A moment hierarchy for spins 3/2 on a polyhedron of 18 triangles, 3 quadrilaterals and 2 hexagons

All 18 sites have spin s = 3/2. H = Σ J Sᵢ·Sⱼ over 39 bonds:
J = 1 on the path 1–2–…–18, 1–4, 1–5, 1–6, 2–6, 2–15, 3–15, 3–18, 4–18, 5–7, 5–10, 6–8, 7–10, 8–12, 9–11, 9–12, 11–13, 11–17, 12–14, 13–17, 14–16, 15–18, 16–18
It has 6.9×10¹⁰ states and 12 site symmetries. Enclose its ground-state energy E₀.

Bounds are rounded outwards (lower ones down, upper ones up). Gaps and percentages come from the printed bounds.

Luttinger–Tisza. As a matrix, J + diag(μ) ⪰ 0 for μ = 1.68 on {1,3,7,9,13,16}, 2.52 on {2,4,8,10,14,17} and 2.59 on {5,6,11,12,15,18}. Then H + ½Σ μSᵢ² is a sum of squares, and E₀ ≥ −½Σ μ s(s+1) = −½(6×1.68×3.75 + 6×2.52×3.75 + 6×2.59×3.75) ≥ −76.388. With s² instead, unentangled states have ⟨H⟩ ≥ −45.833.

Or split H into solvable pieces and their symmetry images, and add up the minima. S(A) sums the spins on the sites A:
  0.5 S(1,2,6)² ≥ 0.5×(1/2)×(3/2) = 0.375 [12 images]
  S₅·S₆ ≥ −(3/2)×(3/2 + 1) = −3.75; likewise S₁₁·S₁₂ and S₁₅·S₁₈
Subtract the squares' s(s+1) terms, 18×3.75 = 67.5. So E₀ ≥ 12×0.375 − 3×3.75 − 67.5 = −74.25. Luttinger–Tisza's optimum would make 0.5 S(1,2,6)² ≈ 0.13, below its minimum.

Matrix-product states of spin 0 keeping 10, 30, 100 and 300 multiplets (29 s) certify E₀ ≤ −53.506, −55.821, −56.499 and −56.582. From below, minimize ⟨H⟩ over moments that obey ⟨O†O⟩ ≥ 0 for O in a growing span of operators, and two commutator conditions that any ground state meets. Quadratics are Sᵢ·Sⱼ, Sᵢ×Sⱼ and the symmetric traceless tensors SᵢᵃSⱼᵇ (also with i = j). Gaps are relative to the best trial energy, −56.582:
  the identity and the 18 spins, which is Luttinger–Tisza with the best μ (20 moments, <0.1 s): E₀ ≥ −76.273, gap 35%
  + quadratics on the 39 bonds (275 moments, 0.2 s): E₀ ≥ −59.891, gap 5.8%
  + quadratics on 96 pairs within distance 2 (920 moments, 2 s): E₀ ≥ −58.913, gap 4.1%
  + quadratics on all 153 pairs (1096 moments, 4 s): E₀ ≥ −58.714, gap 3.8%
  + ⟨[H, Sᵢ·Sⱼ×Sₖ]⟩ = 0 (1096 moments, 5 s): E₀ ≥ −58.622, gap 3.6%
  + ⟨[O†, [H, O]]⟩ ≥ 0 (1096 moments, 13 s): E₀ ≥ −58.321, gap 3.1%
So −3.2401 ≤ E₀/18 ≤ −3.1434. Entanglement gains at least −45.833 + 56.582 = 10.749, and the enclosure's width, 1.739, is 16% of that.

The quadratics gain 17.559 in reaching −58.714. That bound falls to −60.754 (12% of the gain lost) without Sᵢ·Sⱼ, falls to −70.291 (66% of the gain lost) without Sᵢ×Sⱼ and falls to −58.738 (under 1% of the gain lost) without the tensors.

Uncertified mean ⟨Sᵢ·Sⱼ⟩ in the last relaxation (trial state in brackets), for 66 of the 153 pairs:
  distance 1: −1.99 (−2.11) on 12 pairs like 1–2, −0.75 (−0.58) on 12 pairs like 1–5, −1.57 (−1.42) on 12 pairs like 2–6, −2.20 (−2.45) on 3 pairs like 5–6
  distance 2: 1.85 (2.07) on 3 pairs like 1–3, 0.91 (0.49) on 3 pairs like 1–7, −0.19 (−0.23) on 12 pairs like 1–8
  distance 3: 0.11 (0.26) on 6 pairs like 1–9
  distance 4: −0.09 (0.14) on 3 pairs like 1–13
The pieces' gap of 31% arises as the trial state's unrounded correlations give 0.5 S(1,2,6)² ≈ 1.5 against 0.375 and S₅·S₆ ≈ −2.4 against −3.75.

With ⟨H⟩ at most the trial energy, quadratics and commutators certify that in any ground state ⟨Sᵢ·Sⱼ⟩, averaged over the 12 pairs like 1–5, is in [−1.41, 0], out of [−3.75, 2.25]. Likewise S(S+1) ≤ 15.4, so the total spin is at most 3.